Ground state of 24 particles with the Yukawa repulsion exp(−r)/r in a 2D harmonic trap

24 identical classical particles move in 2 dimensions, each with the energy U = ρ²/2 at distance ρ from the centre. Each of the 276 pairs adds v = exp(−r)/r, with r the straight-line distance. Enclose the lowest energy E₀ over all configurations.

Bounds are rounded outwards (lower ones down, upper ones up). Gaps come from the printed bounds.

The tangent in r² at r = 2.1 gives v ≥ 0.14869 − 0.020496r² (rounded outwards). As Σ_pairs r² ≤ 24 Σρ², each particle is left with U − 0.491904ρ² ≥ 0, and E₀ ≥ 41.0. A regular 24-gon at ρ = 1.91 has the distances 0.499, 0.989, 1.462, 1.91, 2.325, 2.701, 3.031, 3.308, 3.529, 3.69, 3.787, 3.82. Unrounded, they give v = 1.22, 0.376, 0.159, 0.0775, 0.0420, 0.0249, 0.0159, 0.0111, 0.00831, 0.00677, 0.00598, 0.00574, with U = 1.8241, so E₀ ≤ 90.6.

The best of 600 numerical descents (one mirror line), with its particles grouped by ρ, and with distances and energies from the unrounded positions:
particles | ρ | azimuths φ (°) | nearest r | ΣU | Σv within
3 | 0.494 | 75 194 312 | 0.84 to 0.85 | 0.3658 | 1.4921
8 | 1.12 to 1.34 | 14 58 105 148 194 239 283 330 | 0.84 to 0.93 | 6.2060 | 4.4851
13 | 2.07 to 2.25 | 0 27 55 83 111 138 166 194 222 249 276 305 333 | 0.92 to 1.03 | 29.7244 | 5.8973
Pairs between rows add 6.4053 (1 with 2), 2.3917 (1 with 3), 10.6879 (2 with 3). The total, verified and rounded up, gives E₀ ≤ 67.656.

Let K(x, x′) = Σ_m K_m(ρ, ρ′) cos m(φ − φ′). If each K_m is a positive semidefinite form in a few functions of ρ, then Σ_ij K, with i = j included, is a sum of squares. Subtracting it and sharing the one-body terms among the pairs gives E₀ ≥ 276 min [v − 2K(x, x′) + W(x) + W(x′)] with W = [U − K(x, x)]/23. With functions adapted to the trial configuration above, a semidefinite program picks K at sampled positions, and the minimum is then bounded rigorously on small cells, and far out by the growth of U. Its dual, the relaxed optimum, is a pair distribution that no configuration need have. The table gives its (uncertified) particle count and mean ρ in zones cut midway between the rows above. Gaps are relative to 24a|v′(a)| = 19.7, with a = 0.927 the median nearest distance.
functions for m = 0, 1, … | relaxed optimum | lower bound | gap | seconds
4 2 1 1 1 | 0.32 at 0.45, 18.33 at 1.23, 5.35 at 2.34 | 54.9 | 65% | 4.1
5 3 2 2 2 1 1 | 4.87 at 0.71, 5.42 at 1.32, 13.71 at 1.98 | 62.99 | 24% | 5.1
6 5 4 3 3 3 2 2 1 1 1 | 1.73 at 0.39, 9.7 at 1.18, 12.57 at 2.12 | 66.834 | 4.2% | 9.1
8 6 6 6 5 5 4 4 3 3 2 2 2 1 1 1 | 3.27 at 0.53, 8.3 at 1.29, 12.43 at 2.15 | 67.522 | 0.68% | 12
10 9 8 8 7 7 6 6 6 5 5 4 4 4 3 3 2 2 2 1 1 1 1 | 2.98 at 0.5, 8.49 at 1.27, 12.53 at 2.15 | 67.579 | 0.39% | 24

A harmonic costs nothing on a thin ring where its own sum vanishes. On the trial's largest row, the unrounded angles give Σ_ij cos m(φ − φ′) = 0.0003, 0.0009, 0.01, 4×10⁻⁶, 0.01, 6×10⁻⁶, 1×10⁻⁶, 0.03, 0.0002, 0.12, 0.03, 0.05, 168.28, 0.06 for m = 1 to 14. Of the best kernel's gap of 0.077 (with shares from unrounded values), 18% is the trial's Σ_ij K, led by m = 0 (7%) and m = 3 (3%). Passing from sampled positions to whole cells loses 48%, and the rest is pairs above the minimum.

The number n of particles with ρ < 1.6875 is 11 in the trial and 11.47 in the best kernel's relaxed optimum. Once n is fixed, pairs with two, one or no particles there can have separate minima. For n = 11 a new kernel gives 55 × 0.243128 + 143 × 0.244994 + 78 × 0.246013 ≥ 67.595. One more kernel is made for n = 0 to 10 together and one for n = 12 to 24 together (70 s in all), and each n takes the best bound from any kernel, the earlier ones included:
n | E, at least
0 to 8 | 67.762
9 | 67.702
10 | 67.640
11 | 67.595
12 | 67.597
13 | 67.630
14 to 24 | 67.663
Bounds above 67.656 rule out all but n = 10 to 13 for a ground state. In all, 67.595 ≤ E₀ ≤ 67.656, a gap of 0.31% against the tangent's 135%.